The size of the ground state of the tanh-regularized Coulomb potential, from energies alone

In the continuum in three dimensions, H = −½∇² + V(r) in atomic units, with V(r) = −tanh(2r)/r. Without its wavefunction, bound the ground state's kinetic energy ⟨T⟩, ⟨r²⟩, ⟨1/r⟩, the probability P of r < 1.2, and the polarizability α, defined by the second-order shift −½αF² under a potential Fz. Each gap is relative to the middle of its interval.

Bounds are rounded outwards (lower ones down, upper ones up), and the least transition energy Δ is rounded down. Gaps and other percentages come from the printed numbers.

Validated node counts give −0.3899006 < E < −0.3899005 for the ground state, and put the lowest p level above −0.1243161. So every dipole transition costs at least Δ = 0.265584. The Thomas–Reiche–Kuhn sum Σ(Eₙ − E)|⟨n|z|0⟩|² = 0.5 then gives ⟨r²⟩ ≤ 1.5/Δ ≤ 5.6480 and ⟨T⟩ ≥ 3Δ/4 ≥ 0.19918 (Bertlmann–Martin).

For any f, the ground-state energy E(δ) of H + δf is concave in δ, with slope ⟨f⟩ at 0. So ⟨f⟩ lies between (E(δ) − E)/δ and (E − E(−δ))/δ, which need only lower bounds on E(±δ) and the upper bound on E. A numerical wavefunction was used to choose the size of δ, but any δ gives valid bounds.

For f = T, which changes the mass:
δ | E(δ) above | lower | E(−δ) above | upper | gap
0.1 | −0.36376 | 0.261 | −0.42001 | 0.302 | 15%
0.02 | −0.3843817 | 0.2759 | −0.3955770 | 0.2839 | 2.9%
0.004 | −0.3887844 | 0.2790 | −0.3910230 | 0.2807 | 0.61%

For f = r², H − δf is unbounded below, which gives no upper bound:
δ | E(δ) above | lower
0.01 | −0.34871 | 4.11
0.002 | −0.380815 | 4.54
0.0004 | −0.3880326 | 4.669

For f = 1/r:
δ | E(δ) above | lower | E(−δ) above | upper | gap
0.05 | −0.353760 | 0.722 | −0.427747 | 0.757 | 4.7%
0.01 | −0.3825361 | 0.7364 | −0.3973333 | 0.7433 | 0.93%
0.002 | −0.3884222 | 0.7391 | −0.3913817 | 0.7406 | 0.20%

For P, f is 1 inside r = 1.2 and 0 outside:
δ | E(δ) above | lower | E(−δ) above | upper | gap
0.1 | −0.36476 | 0.251 | −0.41866 | 0.288 | 14%
0.02 | −0.3845904 | 0.2655 | −0.3953553 | 0.2728 | 2.7%
0.004 | −0.3888270 | 0.2683 | −0.3909799 | 0.2699 | 0.59%

From ⟨T⟩ ≤ 0.2807, Heisenberg's inequality gives ⟨r²⟩ ≥ 1.125/⟨T⟩ ≥ 4.0078, and its Coulomb version gives ⟨1/r⟩ ≤ √(⟨T⟩/0.5) ≤ 0.74927. The first is exact for a Gaussian and the second for an exponential. At the uncertified true values, ⟨T⟩ ≈ 0.27983, ⟨r²⟩ ≈ 4.7061 and ⟨1/r⟩ ≈ 0.73986, these two inequalities miss by 15% and 1.1%, while the sum rule misses ⟨r²⟩ by 20% and ⟨T⟩ by 29%.

Altogether 4.669 ≤ ⟨r²⟩ ≤ 5.648. Since α = 2Σ|⟨n|z|0⟩|²/(Eₙ − E), Cauchy–Schwarz with the sum rule gives α ≥ ⟨r²⟩²/2.25 ≥ 9.6 (Kirkwood), and replacing each denominator by Δ gives α ≤ 2⟨r²⟩/(3Δ) ≤ 14.2.

The same steps for other parameters, each with its own small δ:
- V = −tanh(0.02r)/r has Δ = 0.0019314 and 0.001448 ≤ ⟨T⟩ ≤ 0.001457, so 772.1 ≤ ⟨r²⟩ ≤ 776.7, which miss the uncertified 775.29 by 0.41% and 0.18%. Concavity gives ⟨r²⟩ ≥ 774.2, so 266393 ≤ α ≤ 268096.
- V = −tanh(0.1r)/r has Δ = 0.017031 and 0.01277 ≤ ⟨T⟩ ≤ 0.0131, so 85.87 ≤ ⟨r²⟩ ≤ 88.08, which miss the uncertified 87.212 by 1.5% and 1.0%. Concavity gives ⟨r²⟩ ≥ 87.02, so 3365 ≤ α ≤ 3448.
- V = −tanh(0.5r)/r has Δ = 0.10487 and 0.07865 ≤ ⟨T⟩ ≤ 0.08853, so 12.70 ≤ ⟨r²⟩ ≤ 14.31, which miss the uncertified 13.493 by 5.9% and 6.1%. Concavity gives ⟨r²⟩ ≥ 13.44, so 80.2 ≤ α ≤ 91.0.